Counting the levels of SiH¹⁴⁺ under −12.5 at R = 2

An electron in ℝ³ has H = −½Δ − 14/r_A − 1/r_B in atomic units, with A and B fixed 2 apart. How many states, not counting spin, lie below E = −12.5?

Intervals for energies are rounded outwards (lower ends down, upper ends up). The percentage comes from the printed numbers.

The united atom, of charge 15, has n < 3 there, or 1 + 4 = 5 states. The classical phase space holds 7.79. None of this is a proof.

With ξ = (r_A+r_B)/2, η = (r_B−r_A)/2 and axial angular momentum ±m, 2r_Ar_B(H + 12.5) splits into
X = −∂(ξ²−1)∂ + m²/(ξ²−1) + 25(ξ²−1) − 30ξ and Y = −∂(1−η²)∂ + m²/(1−η²) + 25(1−η²) − 26η.
Its positive prefactor keeps the number of negative directions, so each pair of eigenvalues with αᵢ + βⱼ < 0 is one level under −12.5, whose united-atom name has l = j+m and n = i+l+1. On Laguerre and Legendre series X and Y are diagonal plus squares. Dropping all squares gives αᵢ ≥ 10(2i+m+1) − m²/4 − 36 and βⱼ ≥ l(l+1) − 26. Keeping the squares among the first N and L coefficients raises these floors, and setting the other coefficients to zero gives ceilings. That brackets the number of levels at each m:
N | L | m=0 | m=1 | m≥2 | states | time
0 | 0 | 0–16 | 0–11 | 0–8 | 0–54 | 1 ms
2 | 3 | 2–12 | 1–6 | 0–2 | 4–28 | 3 ms
3 | 5 | 3–6 | 1–3 | 0–1 | 5–14 | 3 ms
4 | 7 | 3–4 | 1 | 0 | 5–6 | 3 ms
5 | 9 | 3 | 1 | 0 | 5 | 4 ms

Here are the eigenvalues, each certified to a unit in its last place, and the last β with which each α has a negative sum. All of them grow with m, so the first empty m ends the list.
m = 0: α = −22.2, −4.0, 18.2, …; β = −14.5, 6.8, 24.0, …. −22.2 pairs up to 6.8 (1sσ, 2pσ); −4.0 pairs up to −14.5 (2sσ).
m = 1: α = −14.2, 6.2, …; β = −2.9, 16.6, …. −14.2 pairs up to −2.9 (2pπ).
m = 2: α = −6.0, …; β = 8.9, …. No sum is negative.
That makes exactly 3 + 2×(1) = 5 states.

The last level in is 2sσ, in [−24.96, −24.95], and the first out is 3dσ, in [−11.62, −11.61]. Phase space was 56% too high.

At R = 1, X's last terms become 6.25(ξ²−1) − 15ξ, and Y's 6.25(1−η²) − 13η.
m = 0: α = −12.5, −3.8, 8.3, …; β = −6.6, 4.8, 12.2, 16.8, …. −12.5 pairs up to 12.2 (1sσ to 3dσ); −3.8 pairs up to −6.6 (2sσ).
m = 1: α = −9.385, 1.385, …; β = −0.002, 9.924, …. −9.385 pairs up to −0.002 (2pπ).
m = 2: α = −6.0, …; β = 7.1, …. No sum is negative.
That makes exactly 4 + 2×(1) = 6 states. From R = 2, the list gains 3dσ.

At R = 4, X's last terms become 100(ξ²−1) − 60ξ, and Y's 100(1−η²) − 52η.
m = 0: α = −42.1, −4.0, 38.1, …; β = −30.5, 10.8, 48.0, …. −42.1 pairs up to 10.8 (1sσ, 2pσ); −4.0 pairs up to −30.5 (2sσ).
m = 1: α = −24.1, 16.1, …; β = −8.8, 30.5, …. −24.1 pairs up to −8.8 (2pπ).
m = 2: α = −6.0, …; β = 12.9, …. No sum is negative.
That makes exactly 3 + 2×(1) = 5 states.